Rotating before bounding: the Majorana–Hubbard model on a tree of eight sites

The γᵢ are Hermitian, with γᵢγⱼ + γⱼγᵢ = 2δᵢⱼ, and act on 16 states, of both fermion parities. A string is a Hermitian product such as iγ₁γ₂, and squares to 1. Enclose the lowest eigenvalue E₀ of
  (a) H = −2iγ₁γ₂ + iγ₂γ₃ + 2iγ₃γ₄ + iγ₄γ₅ + 2iγ₄γ₆ + iγ₆γ₇ − 2iγ₇γ₈ + 2γ₄γ₅γ₆γ₇
  (b) H = −iγ₁γ₂ − iγ₂γ₃ − iγ₃γ₄ − iγ₄γ₅ − iγ₄γ₆ − iγ₆γ₇ − iγ₇γ₈ + γ₁γ₂γ₃γ₄ + γ₂γ₃γ₄γ₆

Bounds, including intermediate ones, are rounded outwards (lower ones down, upper ones up). Percentages come from the rounded numbers as printed.

(a) A sum Σ aP of mutually anticommuting strings squares to Σ a², so it is at least −√(Σ a²). Splitting the terms into such groups,
  −2iγ₁γ₂ + iγ₂γ₃ ≥ −√(4 + 1) = −√5
  2iγ₃γ₄ + iγ₄γ₅ + 2iγ₄γ₆ ≥ −√(4 + 1 + 4) = −3
  2γ₄γ₅γ₆γ₇ − 2iγ₇γ₈ ≥ −√(4 + 4) = −2√2
  iγ₆γ₇ ≥ −1
and E₀ ≥ −4 − 2√2 − √5 ≥ −9.0645.

A unitary U = exp(iθG/2) keeps the spectrum but changes this bound, so G and θ can be chosen to improve it. A string P that anticommutes with G becomes U†PU = cP + i·sPG, where c = cos θ and s = sin θ. G = iγ₄γ₇ with c = 0.96, s = −0.28 sends
  2iγ₃γ₄ → (48i/25)γ₃γ₄ + (14i/25)γ₃γ₇, iγ₄γ₅ → (24i/25)γ₄γ₅ − (7i/25)γ₅γ₇, 2iγ₄γ₆ → (48i/25)γ₄γ₆ − (14i/25)γ₆γ₇, iγ₆γ₇ → (24i/25)γ₆γ₇ + (7i/25)γ₄γ₆, −2iγ₇γ₈ → −(48i/25)γ₇γ₈ + (14i/25)γ₄γ₈
and gives H′ = −2iγ₁γ₂ + iγ₂γ₃ + (48i/25)γ₃γ₄ + (14i/25)γ₃γ₇ + (24i/25)γ₄γ₅ − (7i/25)γ₅γ₇ + (11i/5)γ₄γ₆ + (2i/5)γ₆γ₇ − (48i/25)γ₇γ₈ + (14i/25)γ₄γ₈ + 2γ₄γ₅γ₆γ₇.

Grouping again,
  −2iγ₁γ₂ + iγ₂γ₃ ≥ −2.237
  (48i/25)γ₃γ₄ + (24i/25)γ₄γ₅ + (11i/5)γ₄γ₆ + (14i/25)γ₄γ₈ ≥ −3.125
  (14i/25)γ₃γ₇ + 2γ₄γ₅γ₆γ₇ − (48i/25)γ₇γ₈ ≥ −2.829
  −(7i/25)γ₅γ₇ + (2i/5)γ₆γ₇ ≥ −0.489
so E₀ ≥ −8.68.

For an upper bound, use the original H and start from the uniform mixture with iγ₁γ₂ = iγ₅γ₇ = 1, iγ₄γ₆ = −1. Apply U in turn for
  G = iγ₄γ₇, c₁ = 21/29, s₁ = −20/29
  G = γ₄γ₅γ₆γ₈, c₂ = 4/5, s₂ = 3/5
  G = iγ₃γ₆, c₃ = 12/13, s₃ = 5/13
  G = iγ₁γ₃, c₄ = 12/13, s₄ = 5/13
Only products of the fixed strings have nonzero means in the starting state, so ⟨iγ₁γ₂⟩ = c₄ = 12/13, ⟨iγ₂γ₃⟩ = −s₄ = −5/13, ⟨iγ₃γ₄⟩ = −c₁s₃c₄ = −1260/4901, ⟨iγ₄γ₅⟩ = s₁ = −20/29, ⟨iγ₄γ₆⟩ = −c₁c₃ = −252/377, ⟨iγ₆γ₇⟩ = s₁c₂c₃ = −192/377, ⟨iγ₇γ₈⟩ = s₂ = 3/5, ⟨γ₄γ₅γ₆γ₇⟩ = −c₂c₃ = −48/65. This gives ⟨H⟩ = −2·(12/13) − 5/13 + 2·(−1260/4901) − 20/29 + 2·(−252/377) − 192/377 − 2·(3/5) + 2·(−48/65) ≤ −7.9576.

Hence −8.68 ≤ E₀ ≤ −7.9576, a gap of 9.1% of the trial energy's depth below the spectrum's mean (at 0). Numerically (uncertified) E₀ ≈ −8.2700, so the lower bound has 57% of the slack.

(b) Grouping the terms,
  −iγ₁γ₂ − iγ₂γ₃ ≥ −√(1 + 1) = −√2
  −iγ₃γ₄ − iγ₄γ₅ − iγ₄γ₆ ≥ −√(1 + 1 + 1) = −√3
  γ₁γ₂γ₃γ₄ + γ₂γ₃γ₄γ₆ ≥ −√(1 + 1) = −√2
  −iγ₆γ₇ − iγ₇γ₈ ≥ −√(1 + 1) = −√2
and E₀ ≥ −3√2 − √3 ≥ −5.9747.

G = γ₁γ₂γ₃γ₆ with c = 0.6, s = −0.8 sends
  −iγ₃γ₄ → −(3i/5)γ₃γ₄ + 0.8γ₁γ₂γ₄γ₆, −iγ₄γ₆ → −(3i/5)γ₄γ₆ − 0.8γ₁γ₂γ₃γ₄, −iγ₆γ₇ → −(3i/5)γ₆γ₇ + 0.8γ₁γ₂γ₃γ₇, γ₁γ₂γ₃γ₄ → 0.6γ₁γ₂γ₃γ₄ − (4i/5)γ₄γ₆, γ₂γ₃γ₄γ₆ → 0.6γ₂γ₃γ₄γ₆ + (4i/5)γ₁γ₄
and gives H′ = −iγ₁γ₂ − iγ₂γ₃ − (3i/5)γ₃γ₄ + 0.8γ₁γ₂γ₄γ₆ − iγ₄γ₅ − (7i/5)γ₄γ₆ − 0.2γ₁γ₂γ₃γ₄ − (3i/5)γ₆γ₇ + 0.8γ₁γ₂γ₃γ₇ − iγ₇γ₈ + 0.6γ₂γ₃γ₄γ₆ + (4i/5)γ₁γ₄.
G = iγ₂γ₄ with c = 0.6, s = −0.8 sends
  −iγ₁γ₂ → −(3i/5)γ₁γ₂ − (4i/5)γ₁γ₄, −iγ₂γ₃ → −(3i/5)γ₂γ₃ + (4i/5)γ₃γ₄, −(3i/5)γ₃γ₄ → −(9i/25)γ₃γ₄ − (12i/25)γ₂γ₃, −iγ₄γ₅ → −(3i/5)γ₄γ₅ + (4i/5)γ₂γ₅, −(7i/5)γ₄γ₆ → −(21i/25)γ₄γ₆ + (28i/25)γ₂γ₆, 0.8γ₁γ₂γ₃γ₇ → 0.48γ₁γ₂γ₃γ₇ − 0.64γ₁γ₃γ₄γ₇, (4i/5)γ₁γ₄ → (12i/25)γ₁γ₄ − (16i/25)γ₁γ₂
and gives H″ = −(31i/25)γ₁γ₂ − (8i/25)γ₁γ₄ − (27i/25)γ₂γ₃ + (11i/25)γ₃γ₄ + 0.8γ₁γ₂γ₄γ₆ − (3i/5)γ₄γ₅ + (4i/5)γ₂γ₅ − (21i/25)γ₄γ₆ + (28i/25)γ₂γ₆ − 0.2γ₁γ₂γ₃γ₄ − (3i/5)γ₆γ₇ + 0.48γ₁γ₂γ₃γ₇ − 0.64γ₁γ₃γ₄γ₇ − iγ₇γ₈ + 0.6γ₂γ₃γ₄γ₆.

Grouping again,
  −(31i/25)γ₁γ₂ − (27i/25)γ₂γ₃ + (4i/5)γ₂γ₅ + (28i/25)γ₂γ₆ ≥ −2.145
  −(8i/25)γ₁γ₄ + (11i/25)γ₃γ₄ − (21i/25)γ₄γ₆ ≥ −1.001
  −0.2γ₁γ₂γ₃γ₄ − (3i/5)γ₄γ₅ + 0.8γ₁γ₂γ₄γ₆ + 0.6γ₂γ₃γ₄γ₆ ≥ −1.184
  0.48γ₁γ₂γ₃γ₇ − 0.64γ₁γ₃γ₄γ₇ − (3i/5)γ₆γ₇ − iγ₇γ₈ ≥ −1.415
so E₀ ≥ −5.745.

For an upper bound, use the original H and start from the uniform mixture with iγ₁γ₂ = iγ₃γ₄ = iγ₆γ₇ = 1. Apply U in turn for
  G = iγ₆γ₈, c₁ = 21/29, s₁ = −20/29
  G = iγ₁γ₃, c₂ = 15/17, s₂ = −8/17
  G = iγ₁γ₆, c₃ = 15/17, s₃ = −8/17
  G = γ₁γ₂γ₃γ₅, c₄ = 15/17, s₄ = 8/17
Then ⟨iγ₁γ₂⟩ = c₂c₃ = 225/289, ⟨iγ₂γ₃⟩ = −s₂ = 8/17, ⟨iγ₃γ₄⟩ = c₂c₄ = 225/289, ⟨iγ₄γ₅⟩ = c₃s₄ = 120/289, ⟨iγ₄γ₆⟩ = s₂s₃ = 64/289, ⟨iγ₆γ₇⟩ = c₁c₃ = 315/493, ⟨iγ₇γ₈⟩ = −s₁ = 20/29, ⟨γ₁γ₂γ₃γ₄⟩ = −c₃c₄ = −225/289, ⟨γ₂γ₃γ₄γ₆⟩ = s₃ = −8/17. This gives ⟨H⟩ = −225/289 − 8/17 − 225/289 − 120/289 − 64/289 − 315/493 − 20/29 − 225/289 − 8/17 ≤ −5.2420.

Hence −5.745 ≤ E₀ ≤ −5.2420, a gap of 9.6% of the trial energy's depth below the spectrum's mean (at 0). Numerically E₀ ≈ −5.4837, so the lower bound has 52% of the slack.